Hydrogen in a lens-shaped cavity

Hard paraboloids keep an electron to r + z < 4 and r − z < 8, with H = −½∇² − 1/r, in atomic units. Enclose E, the lowest level with L_z = 2, in the 3D continuum.

Bounds are rounded outwards (lower ones down, upper ones up), as are the least and greatest ratios before they are added. Gaps come from the printed numbers.

The cavity runs from z = −4 to 2, so the free atom gives E ≥ −1/18. The ball of radius 2 about the nucleus fits inside, so a local-energy bound in it gives E ≤ 3.328. The ball of radius 6 contains the cavity, so a local-energy bound in it gives E ≥ 0.18034.

With ξ = r + z, η = r − z and ψ = (x + iy)² f(ξ)g(η), r(H − ε)ψ/ψ = α(ξ) + β(η) − 1, where
  αf = −ξf″ − 3f′ − ½εξf,
  βg = −ηg″ − 3g′ − ½εηg.
For positive f and g that vanish at the wall, min α + min β ≥ 1 proves E ≥ ε, and max α + max β ≤ 1 proves E ≤ ε, since (H − ε)ψ/ψ then has one sign (Barta). Put ξ = 4t in f and η = 8t in g, with derivatives in t from now on. When a quotient's numerator and denominator are expanded in t^j(1 − t)^(n − j), it is a weighted mean of the ratios of their coefficients.

At ε = 0.53:
  αf = −0.25t f″ − 0.75f′ − 1.06t f, and a finite α needs f″(1) = −3f′(1),
  f = (1 − t)(11 − 7t − t² + t³) = 11 − 18t + 6t² + 2t³ − t⁴,
  α = (13.5 − 10.16t + 1.42t² + 1.06t³ − 1.06t⁴)/(11 − 7t − t² + t³),
  with ratios 13.5/11 ≈ 1.2273, 43.84/37 ≈ 1.1849, 51.94/44 ≈ 1.1805, 27.42/22 ≈ 1.2464, 4.76/4 ≈ 1.1900.
  βg = −0.125t g″ − 0.375g′ − 2.12t g, and a finite β needs g″(1) = −3g′(1),
  g = (1 − t)(9 + 11t − 8t² − 8t³ + 2t⁴ + 3t⁵ − t⁶) = 9 + 2t − 19t² + 10t⁴ + t⁵ − 4t⁶ + t⁷,
  β = (−0.75 − 0.83t − 5.07t² + 5.21t³ + 0.835t⁴ + 3.635t⁵ − 6.36t⁶ + 2.12t⁷)/(9 + 11t − 8t² − 8t³ + 2t⁴ + 3t⁵ − t⁶),
  with ratios −0.75/9 ≈ −0.0833, −6.08/74 ≈ −0.0822, −25.8/247 ≈ −0.1045, −58.84/432 ≈ −0.1362, −71.875/425 ≈ −0.1691, −41.5/235 ≈ −0.1766, −11.325/68 ≈ −0.1665, −1.21/8 ≈ −0.1513.
Since 1.180 − 0.177 > 1, E ≥ 0.53.

At ε = 0.57:
  αf = −0.25t f″ − 0.75f′ − 1.14t f,
  f = (1 − t)(64 − 35t − 16t² + 13t³ − 2t⁴) = 64 − 99t + 19t² + 29t³ − 15t⁴ + 2t⁵,
  α = (74.25 − 36.71t − 32.6t² + 35.74t³ − 14.82t⁴ + 2.28t⁵)/(64 − 35t − 16t² + 13t³ − 2t⁴),
  with ratios 74.25/64 ≈ 1.1602, 334.54/285 ≈ 1.1738, 563.06/484 ≈ 1.1633, 460.18/395 ≈ 1.1650, 183.27/156 ≈ 1.1748, 28.14/24 ≈ 1.1725.
  βg = −0.125t g″ − 0.375g′ − 2.28t g,
  g = (1 − t)(4 + 6t − 3t² − 6t³ + 3t⁴) = 4 + 2t − 9t² − 3t³ + 9t⁴ − 3t⁵,
  β = (−0.75 − 0.87t + 0.195t² − 6.285t³ + 13.68t⁴ − 6.84t⁵)/(4 + 6t − 3t² − 6t³ + 3t⁴),
  with ratios −0.75/4 ≈ −0.1875, −4.62/26 ≈ −0.1777, −10.785/61 ≈ −0.1768, −18.42/61 ≈ −0.3020, −5.535/26 ≈ −0.2129, −0.87/4 ≈ −0.2175.
Since 1.175 − 0.176 < 1, E ≤ 0.57.

Polynomials fitted to flatten α and β do better, and are checked exactly. Numerical solutions guide the fits and each ε. The ranges are taken at ε ≈ E, and gaps are relative to the rise 0.607 above the free level. Degree 2 gave no enclosure.
degree | range of α | range of β | lower | upper | relative gap | seconds
3 | 0.21 | 0.53 | 0.51 | 0.82 | 0.51 | 0.1
4 | 0.029 | 0.16 | 0.518 | 0.595 | 0.13 | 0.1
6 | 2.6e-4 | 0.0064 | 0.5504 | 0.5529 | 0.0041 | 0.1
8 | 1.3e-6 | 1.2e-4 | 0.551620 | 0.551664 | 7.2e-5 | 0.2
11 | 2.4e-11 | 1.7e-8 | 0.5516417473 | 0.5516417535 | 1.0e-8 | 0.2
α and β approach the separation constants 1.183 and −0.183 (uncertified).

Varying the limit on r + z:
limit on r + z | lower | upper
2.8 | 0.868855 | 0.868856
3.6 | 0.634462 | 0.634463
4 | 0.551641 | 0.551642
5.6 | 0.340225 | 0.340226